Zero-range trimers of two neutrons in a spin singlet and a ⁹Li core

Two neutrons in a spin singlet and a ⁹Li core are at rest in the continuum, with orbital angular momentum L = 0. Units are MeV and fm, with ħ²/2m = 20.74 and 2.3. The n–⁹Li and n–n pairs have zero-range s-wave forces, which act only while the third particle's wave number q is below Λ = 0.5. The scattering length is a₁ = −3, −10, −30, ∞, 50, 15 or 6 for the first, with a₂ = −18.7. Enclose the trimers' energies E = −B.

Bounds and ranges are rounded outwards (lower ends down, upper ends up), with λ and each entry of Schur's maximum rounded up. Percentage excesses come from the printed bounds.

Counting levels. Below the dimer threshold, the number of levels under −B equals the number of eigenvalues above 1 of the Skorniakov–Ter-Martirosian kernel K(q, q′) on 0 < q < Λ (Birman–Schwinger). With k = ħ²/2m, a pair ij and its spectator l have kinetic energy κp² + νq², where κ = kᵢ + kⱼ and ν = kₗ + kᵢkⱼ/κ, and d(q) is the pair's inverse scattering amplitude. Passing a particle k from a pair κ to a pair κ′ contributes w/(π sin φ) times the Legendre function Q₀(z) = artanh(1/z), where sin φ = k/√(κκ′) and w counts the exchanges:
n–⁹Li has κ = 23.04 and ν ≈ 22.81, so d₁(q) = √(0.9900q² + 0.04340B) − 1/a₁;
n–n has κ = 41.48 and ν = 12.67, so d₂(q) = √(0.3054q² + 0.02411B) − 1/a₂;
w = 1 and sin φ ≈ 0.09983 give K₁₁ ≈ 3.189 Q₀[(23.04q² + 23.04q′² + B)/(4.6qq′)]/√(d₁(q) d₁(q′));
w = √2 and sin φ ≈ 0.6709 give K₁₂ ≈ 0.6710 Q₀[(41.48q² + 23.04q′² + B)/(41.48qq′)]/√(d₁(q) d₂(q′)).
K is symmetric, and its other blocks vanish. These decimals are rounded, and everything is calculated from the unrounded κ, ν and sin φ.

Scale invariance. At B = 1/a = 0 and without the cut-off, each block multiplies q^(is − 1/2) by 2w sinh(φs)/[s sin 2φ cosh(πs/2)], with q measured in units of √κ. At s = 0 these form the matrix [1.0067, 2.0905; 2.0905, 0], whose top eigenvalue is at most λ = 2.654. It falls to 1 at s₀ ∈ [1.09511, 1.09512], so when every a is infinite there is an Efimov tower, with energy ratios tending to exp(2π/s₀) ≈ 310.3. Since Q₀ is positive and falls as B grows, Schur's test rules out levels below −B if d(q) ≥ λq√(ν/κ) for all q < Λ. Take a₁ = −30. The worst q is Λ, so B ≤ max of κ(λΛ√(ν/κ) + 1/a)² − νΛ², that is of 32.5 and 16.1.

Sharper tests. A trace of K² or K⁴ below 1 also excludes levels. For two-sided bounds, K is interpolated at n Gauss points on each of about 7 panels (more at shallower depths). Analyticity bounds the error in the Hilbert–Schmidt norm by a δ ∝ 3⁻ⁿ, and no eigenvalue moves by more. For the lowest level:
test | B ≥ | B ≤ | its excess over the best lower bound | time
Schur's test | – | 32.5 | 34415% | <0.01 s
tr K² < 1 | – | 0.265 | 181% | 0.08 s
tr K⁴ < 1 | – | 0.119 | 26% | 0.08 s
n = 7, δ ≈ 0.081 | 0.00091 | 0.20 | 112% | 0.2 s
n = 10, δ ≈ 0.0030 | 0.0911 | 0.0972 | 3.2% | 0.1 s
n = 14, δ ≈ 3.7×10⁻⁵ | 0.094125 | 0.094201 | 0.041% | 0.2 s
n = 19, δ ≈ 1.5×10⁻⁷ | 0.09416262 | 0.09416333 | 0.00075% | 0.2 s
At that level K's largest eigenvalues in size are about 1.000, −0.592, 0.244, −0.151 and 0.062; all but the 1 are slack in the traces. The leading eigenvector is 63% n–⁹Li and 37% n–n. As the depth below threshold shrinks, the three highest eigenvalues rise (uncertified; the trace runs over all, unrounded):
depth | first | second | third | tr K²
9 | 0.1328 | 0.00244 | 6.4×10⁻⁵ | 0.02413
0.9 | 0.5910 | 0.0667 | 0.00878 | 0.4806
0.09 | 1.006 | 0.2474 | 0.0634 | 1.456
0.009 | 1.168 | 0.3995 | 0.1424 | 2.079
0.0009 | 1.203 | 0.4585 | 0.1921 | 2.281
9×10⁻⁶ | 1.208 | 0.4717 | 0.2103 | 2.329
9×10⁻⁸ | 1.208 | 0.4719 | 0.2106 | 2.330

The spectrum, with n = 19 (14 for the last column) and up to five levels. Depths are measured from the threshold.
a₁ | threshold B | depths of the levels | any other is shallower than
−3 | 0 | none found | 6×10⁻⁹
−10 | 0 | none found | 6×10⁻⁹
−30 | 0 | [0.09416, 0.09417] | 6×10⁻⁹
∞ | 0 | [0.1802, 0.1803] | 6×10⁻⁹
50 | 0.009216 | [0.2338, 0.2339] | 9×10⁻⁷
15 | 0.1024 | [0.3223, 0.3224] | 1×10⁻⁵
6 | 0.6400 | [0.3687, 0.3688] | 6×10⁻⁵
At a₁ = −30 the trimer is Borromean, as no pair binds.